Do 5dσ and 5fσ cross in ClH¹⁷⁺?

An electron in ℝ³ has H = −½Δ − 17/r_A − 1/r_B in atomic units, with A and B fixed R apart. In ξ = (r_A+r_B)/R and η = (r_B−r_A)/R, the level 5dσ has axial angular momentum m = 0, 2 nodes in ξ and 2 nodes in η, and 5fσ has m = 0, one node in ξ and 3 nodes in η (the names are those of the united atom). Are their energies E(R) ever equal?

Bounds are rounded outwards (lower ones down, upper ones up). The column "apart by at least" and the percentage come from the printed bounds.

5dσ starts from charge 18's 5d as −162/25 − 0.8393R². 3sσ, 4pσ and 5dσ never cross, so at large R they end at −289/18 (n = 3 on A), −289/32 (n = 4 on A) and −289/50 (n = 5 on A), 5dσ with parabolic numbers n₁ = 2, n₂ = 2. There it is about −289/50 − 1/R.
5fσ starts from charge 18's 5f as −162/25 − 0.2798R². 2sσ, 3pσ, 4dσ and 5fσ never cross, so at large R they end at −289/8 (n = 2 on A), −289/18 (n = 3 on A), −289/32 (n = 4 on A) and −289/50 (n = 5 on A), 5fσ with parabolic numbers n₁ = 1, n₂ = 3. There it is about −289/50 − 1/R − 15/(17R²).
These series put 5dσ lower at small R and 5fσ lower at large R.

With E = −2p²/R², 2r_Ar_B(H−E) is the sum of X = −∂(ξ²−1)∂ + p²(ξ²−1) − 18Rξ on ξ > 1 and Y = −∂(1−η²)∂ + p²(1−η²) − 16Rη on |η| < 1. 5dσ pairs X's third eigenvalue α with Y's third β, and 5fσ the second with the fourth. As α + β grows with p and vanishes at the level, a level is above a trial energy exactly when its α + β > 0 there. On Laguerre and Legendre series, X and Y are diagonal plus a sum of squares. Dropping the squares beyond a cut gives exact floors under α and β, and zeroing the coefficients beyond it gives ceilings.
At R = 0.5 and p = 0.908, 5dσ has α ≤ −7.91 and β ≤ 7.87, so α + β ≤ −0.04; 5fσ has α ≥ −13.08 and β ≥ 13.14, so α + β ≥ 0.06. So 5dσ < −2(0.908/0.5)² < 5fσ.
At R = 0.7 and p = 1.27, 5dσ has α ≥ −8.98 and β ≥ 9.03, so α + β ≥ 0.05; 5fσ has α ≤ −14.4 and β ≤ 14.3, so α + β ≤ −0.1. So 5fσ < −2(1.27/0.7)² < 5dσ.
Hence they cross between 0.5 and 0.7. At 0.7, cuts at N Laguerre and L Legendre terms give:
N | L | 5fσ | 5dσ | apart by at least | time
4 | 5 | [−7.38, −6.39] | [−6.94, −6.36] | overlap | 20 ms
5 | 7 | [−6.693, −6.675] | [−6.562, −6.558] | 0.113 | 20 ms
5 | 9 | [−6.678, −6.677] | [−6.559, −6.558] | 0.118 | 20 ms

Bisecting [0.5, 0.7], with cuts that enclose each level to 1/30 of their difference before rounding:
R | 5dσ | 5fσ | lower | N, L (each the larger of the two levels')
0.6 | [−6.602, −6.601] | [−6.619, −6.618] | 5fσ | 5, 8
0.55 | [−6.619, −6.617] | [−6.593, −6.592] | 5dσ | 5, 8
0.58 | [−6.6091, −6.6090] | [−6.6078, −6.6077] | 5dσ | 6, 9
0.59 | [−6.6056, −6.6055] | [−6.6133, −6.6131] | 5fσ | 5, 8
0.585 | [−6.6074, −6.6072] | [−6.6105, −6.6104] | 5fσ | 5, 9
0.582 | [−6.60834, −6.60833] | [−6.60881, −6.60879] | 5fσ | 6, 9
0.581 | [−6.60867, −6.60866] | [−6.60828, −6.60826] | 5dσ | 6, 9
A crossing lies in [0.581, 0.582], a range of 0.17%. The product RE falls as R grows, by the virial theorem, so the energy there is between 0.582×(−6.6084)/0.581 ≥ −6.620 and 0.581×(−6.6086)/0.582 ≤ −6.597, using long cuts for 5dσ's floor at 0.582 and its ceiling at 0.581.

There, uncertified, 5dσ has kinetic energy 6.41, ⟨ξ⟩ = 2.64 and ⟨η⟩ = −0.24 in its eigenfunctions of X and Y, and 5fσ has 6.92, 3.10 and −0.24, so the slopes differ by 0.51/0.581 ≈ 0.88. Both have m = 0, yet the non-crossing rule fails, because α is a further conserved quantity: about −8.36 for 5dσ and −13.6 for 5fσ.

Since RE falls, on a stretch [x, y] the difference 5dσ − 5fσ is at least (y × 5dσ's floor at y − x × 5fσ's ceiling at x)/y:
on [1.434, 1.5], (1.434×6.64 − 1.5×6.29)/1.5 ≥ 0.0578;
on [1.369, 1.434], (1.369×6.67 − 1.434×6.31)/1.434 ≥ 0.0576;
on [1.305, 1.369], (1.305×6.7 − 1.369×6.32)/1.369 ≥ 0.0667;
on [1.242, 1.305], (1.242×6.73 − 1.305×6.34)/1.305 ≥ 0.0651;
on [1.182, 1.242], (1.182×6.75 − 1.242×6.36)/1.242 ≥ 0.0639;
on [1.125, 1.182], (1.125×6.77 − 1.182×6.37)/1.182 ≥ 0.0735;
on [1.072, 1.125], (1.072×6.78 − 1.125×6.39)/1.125 ≥ 0.0705;
on [0.7, 0.702], (0.7×6.67 − 0.702×6.56)/0.702 ≥ 0.0909.
With 15 more such stretches, not shown, that excludes a crossing from 0.7 to 1.5.